Density-matrix bounds for OCCHO as the C1–O1 bond stretches, (5e, 5o)

The model geometry is planar Cs, with these bond lengths in Å: C1–O1 1.15; C1–C2 1.40; C2–O2 1.26; C2–H 1.09. Angles: O1–C1–C2 180°, O2–C2–C1 119°, H–C2–C1 116°. From there C1–O1 is set to r = 1, 1.15, 1.4, 1.7, 2, 2.3 and 2.9 Å, the pieces moving rigidly. At each point H is the Coulomb Hamiltonian of 5 electrons in the 5 natural orbitals of a ²A″ CASSCF/def2-SVP solution, with 12 inner orbitals (10 a′, 2 a″) kept full. This finite model is defined by its integrals in double precision, and its lower bounds say nothing about the continuum.

Orbitals at 1.15 Å (Cs labels; main atomic weights):
1 (a′): σ(C1–O1); O1 2p 64%, C1 2p 23%
2 (a′): in-plane π(C1–O1); O1 2p 67%, C1 2p 31%
3 (a″): π*(C–O); O2 2p 55%, C1 2p 21%
4 (a′): in-plane π*(C1–O1); C1 2p 62%, O1 2p 30%
5 (a′): σ*(C1–O1); C1 2s 30%, C1 2p 21%, O1 2p 20%, non-valence 12%

E(r) is H's lowest doublet eigenvalue, in millihartree (mEh) from −225.775 hartree. The correlation energy will mean its depth below Φ, the high-spin determinant of these orbitals with most weight in that state. How do the lower bounds hold up along this path, and what do they prove about its shape?

Energy bounds are rounded outwards (lower ones down, upper ones up). The gaps and percentages that follow come from the printed numbers, and are rounded up where marked ≤.

⟨H⟩ is linear in the one- and two-electron density matrices (the moments), so its minimum under conditions that every state obeys is a lower bound, here certified in interval arithmetic. The minimizing moments are called the optimum. With annihilators a, occupations n = a†a and their total N, ⟨B†B⟩ ≥ 0 for any linear combination B of monomials aa (D), a†a† (Q) or a†a (G). For aaa (T1) or a†aa (T2), the three-electron terms cancel in ⟨B†B + BB†⟩ ≥ 0. With S_z = S = 1/2, the sum rules are ⟨X(N↑ − 3)⟩ = ⟨X(N↓ − 2)⟩ = ⟨XS₊⟩ = 0 for X = 1 or a†a.

Full CI gives the trial state Ψ (²A″), which is numerically exact, so the gaps below are the lower bounds' own slack.
r | natural occupations | weight of Φ | correlation energy | E ≤
1 Å | 1.99 1.97 1.00 0.03 0.01 | 0.98 | 50.2 | −1.839
1.15 Å | 1.98 1.95 1.00 0.05 0.02 | 0.97 | 66.5 | −66.310
1.4 Å | 1.96 1.89 1.00 0.11 0.04 | 0.92 | 104 | 1.525
1.7 Å | 1.87 1.71 1.00 0.29 0.14 | 0.78 | 171 | 104.950
2 Å | 1.65 1.39 1.00 0.61 0.35 | 0.50 | 270 | 162.901
2.3 Å | 1.40 1.16 1.00 0.84 0.60 | 0.29 | 385 | 183.155
2.9 Å | 1.14 1.04 1.00 0.96 0.86 | 0.16 | 543 | 190.479
At 2 Å, 2.3 Å and 2.9 Å, Φ is a poor reference. It may lie well above the Hartree–Fock determinant, which would make the relative gaps there look smaller.

Lower bounds, with each gap as a share of the correlation energy:
r | DQ | DQG | DQG+T1 | DQG+T1+T2
1 Å | −96.4 (188%) | −2.571 (1.5%) | −2.093 (0.51%) | −1.840 (≤ 0.0020%)
1.15 Å | −204.0 (207%) | −67.639 (2.0%) | −66.872 (0.85%) | −66.327 (0.026%)
1.4 Å | −247 (239%) | −2.57 (3.9%) | −0.282 (1.7%) | 1.129 (0.38%)
1.7 Å | −310 (243%) | 94.70 (6.0%) | 101.31 (2.1%) | 103.753 (0.70%)
2 Å | −426 (218%) | 153.60 (3.4%) | 160.18 (1.0%) | 162.099 (0.30%)
2.3 Å | −511 (180%) | 178.23 (1.3%) | 182.019 (0.30%) | 182.830 (0.084%)
2.9 Å | −611 (148%) | 189.698 (0.14%) | 190.440 (0.0072%) | 190.454 (0.0046%)
mean seconds | 0.1 | 0.3 | 0.4 | 1.7

Next is the DQG optimum, uncertified. An eigenvalue is the least value of a condition's mean square over B with coefficients of norm 1 (– if above −10⁻⁵).
r | DQG gap | largest difference from Ψ's occupations | T1 eigenvalue | T2 eigenvalue | gap closed by T1
1 Å | 0.732 | 0.0013 | −0.00074 | −0.0012 | 65%
1.15 Å | 1.329 | 0.0028 | −0.0017 | −0.0025 | 58%
1.4 Å | 4.095 | 0.010 | −0.0059 | −0.0092 | 56%
1.7 Å | 10.25 | 0.014 | −0.018 | −0.027 | 64%
2 Å | 9.301 | 0.061 | −0.033 | −0.054 | 71%
2.3 Å | 4.925 | 0.059 | −0.045 | −0.070 | 77%
2.9 Å | 0.781 | 0.034 | −0.059 | −0.092 | 95%

At 1.15 Å, Ψ has the leading weights |22100⟩ 0.967, |20120⟩ 0.019, |11111⟩ 0.0098 (digits are occupations of that point's natural orbitals, in order). The DQG optimum violates T2, for example on orbitals 1 [σ(C1–O1)], 4 [in-plane π*(C1–O1)] and 5 [σ*(C1–O1)]. Take B₁ = a†₄↓a₄↑a₁↑ and B₂ = a†₅↓a₅↑a₁↑ (braces are anticommutators).
rounded mean of | Ψ | DQG
{B₁†, B₁} = n₁↑n₄↑(1−n₄↓) + (1−n₁↑)(1−n₄↑)n₄↓ = n₄↓ + n₁↑n₄↑ − n₁↑n₄↓ − n₄↑n₄↓ | 0.0063 | 0.0067
{B₂†, B₂} = n₁↑n₅↑(1−n₅↓) + (1−n₁↑)(1−n₅↑)n₅↓ | 0.0007 | 0.0003
{B₁†, B₂} = [n₁↑ + (1−n₁↑)]a†₄↑a†₅↓a₅↑a₄↓ = a†₄↑a†₅↓a₅↑a₄↓ | −0.0021 | −0.0029
In the last column the cross term's size exceeds the Cauchy–Schwarz limit √(0.0067×0.0003) = 0.0014. For B = B₁ + 2B₂, ⟨B†B + BB†⟩ = 0.0067 + 4×0.0003 − 4×0.0029 = −0.0037, against 0.0007 in Ψ. Alone, this 2×2 block gives E ≥ −67.590, closing 3.7% of the gap.

That optimum also violates T1, for example on orbitals 2 [in-plane π(C1–O1)], 4 [in-plane π*(C1–O1)] and 5 [σ*(C1–O1)]. Take B₁ = a₅↑a₄↓a₂↑ and B₂ = a₅↓a₄↑a₂↑.
rounded mean of | Ψ | DQG
{B₁†, B₁} = n₂↑n₄↓n₅↑ + (1−n₂↑)(1−n₄↓)(1−n₅↑) = 1 − n₂↑ − n₄↓ − n₅↑ + n₂↑n₄↓ + n₂↑n₅↑ + n₄↓n₅↑ | 0.0063 | 0.0066
{B₂†, B₂} = n₂↑n₄↑n₅↓ + (1−n₂↑)(1−n₄↑)(1−n₅↓) | 0.0007 | 0.0004
{B₁†, B₂} = [n₂↑ + (1−n₂↑)]a†₄↓a†₅↑a₅↓a₄↑ = a†₄↓a†₅↑a₅↓a₄↑ | −0.0021 | −0.0029
In the last column the cross term's size exceeds the Cauchy–Schwarz limit √(0.0066×0.0004) = 0.0016. For B = B₁ + 2B₂, ⟨B†B + BB†⟩ = 0.0066 + 4×0.0004 − 4×0.0029 = −0.0034, against 0.0007 in Ψ. Alone, this 2×2 block gives E ≥ −67.603, closing 2.7% of the gap.

At 1.7 Å, where the DQG gap is largest in mEh, Ψ has the leading weights |22100⟩ 0.776, |20120⟩ 0.086, |11111⟩ 0.044. The DQG optimum violates T2, for example on orbitals 1 [σ(C1–O1)], 3 [mixed π] and 5 [σ*(C1–O1)]. Take B₁ = a†₃↑a₁↓a₁↑ and B₂ = a†₃↓a₅↓a₁↓.
rounded mean of | Ψ | DQG
{B₁†, B₁} = n₁↑n₁↓(1−n₃↑) + (1−n₁↑)(1−n₁↓)n₃↑ = n₃↑ + n₁↑n₁↓ − n₁↑n₃↑ − n₁↓n₃↑ | 0.060 | 0.060
{B₂†, B₂} = n₁↓(1−n₃↓)n₅↓ + (1−n₁↓)n₃↓(1−n₅↓) | 0.019 | 0.011
{B₁†, B₂} = −[n₁↓ + (1−n₁↓)]a†₁↑a†₃↓a₅↓a₃↑ = −a†₁↑a†₃↓a₅↓a₃↑ | −0.031 | −0.036
In the last column the cross term's size exceeds the Cauchy–Schwarz limit √(0.060×0.011) = 0.026. For B = B₁ + 2B₂, ⟨B†B + BB†⟩ = 0.060 + 4×0.011 − 4×0.036 = −0.040, against 0.012 in Ψ. Alone, this 2×2 block gives E ≥ 94.95, closing 2.4% of the gap.

That optimum also violates T1, for example on orbitals 3 [mixed π] and 4 [in-plane π*(C1–O1)]. For B = a₄↓a₃↓a₃↑, {B†, B} = n₃↑n₃↓n₄↓ + (1−n₃↑)(1−n₃↓)(1−n₄↓) = 1 − n₃↑ − n₃↓ − n₄↓ + n₃↑n₃↓ + n₃↑n₄↓ + n₃↓n₄↓ has the rounded mean 0.000 in Ψ, but −0.007 in that optimum. Alone, this inequality gives E ≥ 94.88, closing 1.8% of the gap.

At 2.9 Å, Ψ has the leading weights |22100⟩ 0.163, |11111⟩ 0.161, |20120⟩ 0.143. The DQG optimum violates T1, for example on orbitals 1 [σ(C1–O1)], 2 [in-plane π(C1–O1)], 4 [in-plane π*(C1–O1)] and 5 [σ*(C1–O1)]. Take B₁ = a₅↓a₅↑a₄↑ and B₂ = a₅↓a₂↑a₁↑.
rounded mean of | Ψ | DQG
{B₁†, B₁} = n₄↑n₅↑n₅↓ + (1−n₄↑)(1−n₅↑)(1−n₅↓) = 1 − n₄↑ − n₅↑ − n₅↓ + n₄↑n₅↑ + n₄↑n₅↓ + n₅↑n₅↓ | 0.335 | 0.416
{B₂†, B₂} = n₁↑n₂↑n₅↓ + (1−n₁↑)(1−n₂↑)(1−n₅↓) | 0.052 | −0.008
{B₁†, B₂} = [n₅↓ + (1−n₅↓)]a†₄↑a†₅↑a₂↑a₁↑ = a†₄↑a†₅↑a₂↑a₁↑ | −0.108 | −0.111
The last column's −0.008 for B₂ is already impossible, and the cross term makes it worse. For B = B₁ + 3B₂, ⟨B†B + BB†⟩ = 0.416 − 9×0.008 − 6×0.111 = −0.322, against 0.155 in Ψ. Alone, this 2×2 block, the better of two tried, gives E ≥ 189.713, closing 1.9% of the gap.

One point's lower bound and another's upper bound enclose E(2.9 Å) − E(1.15 Å), which the trial energies put at 256.789.
conditions | at least | at most | width over that
DQG | 189.698 − (−66.310) = 256.008 | 190.479 − (−67.639) = 258.118 | 0.82%
DQG+T1 | 190.440 − (−66.310) = 256.75 | 190.479 − (−66.872) = 257.351 | 0.23%
DQG+T1+T2 | 190.454 − (−66.310) = 256.764 | 190.479 − (−66.327) = 256.806 | 0.016%
DQG proves that 1.15 Å is the lowest of these points in this orbital space, whereas DQ cannot rule out 1 Å, 1.4 Å, 1.7 Å, 2 Å, 2.3 Å or 2.9 Å.